Free energy of a spin-1/2 Heisenberg cluster on the truncated tetrahedron

Quantum spins a, b, c, d, e, f, g, h, i, j, k, l of size 1/2 have H = ΣJ S·S′ = a·b + a·j + b·c + b·g + c·d + d·e + e·f + e·l + f·g + g·h + h·i + i·j + j·k + k·l − 2 (a·c + d·l + f·h + i·k). With ħ and Boltzmann's constant 1, bound F = −T ln Z at T = 1.

Bounds are rounded outwards (lower ones down, upper ones up), and the gaps between them come from the printed numbers.

There are 2¹² = 4096 states. With X = S(S + 1) = 3/4, the means mₙ of Hⁿ over them are m₁ = 0, m₂ = ΣJ²XX′/3 = (14×(3/4)² + 4×4×(3/4)²)/3 = 45/8 and, with four triangles, abc, del, fgh and ijk, m₃ = (2/3)ΣΠ(JX) − ΣJ³XX′/6 = (2/3)(−4×27/32) − (−81/8)/6 = −9/16. Exact integer traces give the next ones as 2727/32, −405/16, 496881/256, −567945/512.

Adding angular momenta, b·(a + c + g) ≥ −5/4, −2 a·c ≥ −1/2, j·(a + i + k) ≥ −5/4, d·(c + e) ≥ −1, −2 d·l ≥ −1/2, f·(e + g) ≥ −1, l·(e + k) ≥ −1, −2 f·h ≥ −1/2, h·(g + i) ≥ −1 and −2 i·k ≥ −1/2, so H ≥ −17/2. Likewise b·(a + c + g) ≤ 3/4, −2 a·c ≤ 3/2, j·(a + i + k) ≤ 3/4, d·(c + e) ≤ 1/2, −2 d·l ≤ 3/2, f·(e + g) ≤ 1/2, l·(e + k) ≤ 1/2, −2 f·h ≤ 3/2, h·(g + i) ≤ 1/2 and −2 i·k ≤ 3/2, so H ≤ 19/2.

Z/4096 is the mean over the spectrum of φ(x) = exp(−x), whose derivatives alternate in sign. A Gauss, Radau or Lobatto rule replaces the spectrum by a few weighted nodes with the same first K moments. It fixes none, one or both of those two ends as nodes, and the others are the roots of an orthogonal polynomial. By Hermite's remainder it overestimates Z if it has a node at −17/2, and otherwise underestimates it.
K = 2: Radau gives (45/623) φ(−17/2) + (578/623) φ(45/68) ≈ 355.0 + 0.5, so F ≥ −14.192.
   Radau gives (722/767) φ(−45/76) + (45/767) φ(19/2) ≈ 1.702 + 4×10⁻⁶, so F ≤ −8.849.
K = 3: Lobatto gives 0.041477 φ(−17/2) + 0.9295 φ(99/1202) + 0.02905 φ(19/2) ≈ 203.8 + 0.9 + 2×10⁻⁶, so F ≥ −13.640.
   Gauss, from the roots of 40x² + 4x − 225, gives 0.4895 φ((−1 − √2251)/20) + 0.5105 φ((−1 + √2251)/20) ≈ 5.517 + 0.050, so F ≤ −10.034.
K = 4: Radau, from the roots of 5262x² − 5944x − 25317, gives 0.010562 φ(−17/2) + 0.5983 φ(−1.700) + 0.39117 φ(2.830) ≈ 51.91 + 3.28 + 0.02, so F ≥ −12.329.
   Radau, from the roots of 6846x² + 7916x − 34227, gives 0.38576 φ(−2.8877) + 0.6077 φ(1.731) + 0.006499 φ(19/2) ≈ 6.925 + 0.108 + 5×10⁻⁷, so F ≤ −10.268.
K = 5: Lobatto, from the roots of 3144884x² − 297146x − 15399063, gives 0.006533 φ(−17/2) + 0.5003 φ(−2.166) + 0.4898 φ(2.261) + 0.003353 φ(19/2) ≈ 32.11 + 4.36 + 0.05 + 3×10⁻⁷, so F ≥ −11.916.
   Gauss, from the roots of 15224x³ + 3876x² − 230256x − 13239, gives 0.17664 φ(−3.9903) + 0.62803 φ(−0.057454) + 0.19533 φ(3.7932) ≈ 9.55 + 0.67 + 0.004, so F ≤ −10.642.
K = 6: Radau, from the roots of x³ − 1.4418x² − 13.208x + 7.2925, gives 0.002306 φ(−17/2) + 0.2674 φ(−3.274) + 0.5917 φ(0.5326) + 0.1386 φ(4.183) ≈ 11.33 + 7.06 + 0.35 + 0.002, so F ≥ −11.249.
   Radau, from the roots of x³ + 1.659x² − 13.50x − 7.889, gives 0.1302 φ(−4.347) + 0.5950 φ(−0.5589) + 0.2738 φ(3.247) + 0.001008 φ(19/2) ≈ 10.06 + 1.04 + 0.01 + 8×10⁻⁸, so F ≤ −10.725.

Twenty traces took 34 s. Gaps are relative to −T ln 4096 − F, which is 2.56 at the last row's midpoint, and some odd K are skipped.
K | F ≥ | F ≤ | gap
6 | −11.249 | −10.725 | 20%
7 | −11.089 | −10.827 | 10%
8 | −10.931 | −10.848 | 3.2%
9 | −10.904 | −10.869 | 1.4%
10 | −10.8825 | −10.8732 | 0.36%
12 | −10.87733 | −10.87655 | 0.030%
14 | −10.876914 | −10.876868 | 0.0018%
16 | −10.8768896 | −10.8768876 | 7.8×10⁻⁵%
For the lower bound at K = 6, the bond-by-bond floor −25/2 gives −12.443, and the floor −7.54 from a certified diagonalization gives −11.099.

The susceptibility has χT = tr M²e^(−H/T)/Z, with M = ΣSᶻ. The same rules bound that trace, on the spectrum weighted by M², and it is divided by the opposite bound on Z. The mean of M² over all states is ΣX/3 = 3, that of M²H is (2/9)ΣJXX′ = 3/4, and higher powers of H give 57/4, 489/64, 11601/64, 29097/256. With K = 12:
T | F ≥ | F ≤ | χT ≥ | χT ≤
4 | −33.974 | −33.973 | 2.741 | 2.742
2 | −18.016 | −18.015 | 2.393 | 2.394
1 | −10.878 | −10.876 | 1.703 | 1.706
1/2 | −8.40 | −8.27 | 0.68 | 1.15
1/4 | −8.26 | −7.41 | 0.009 | 23.67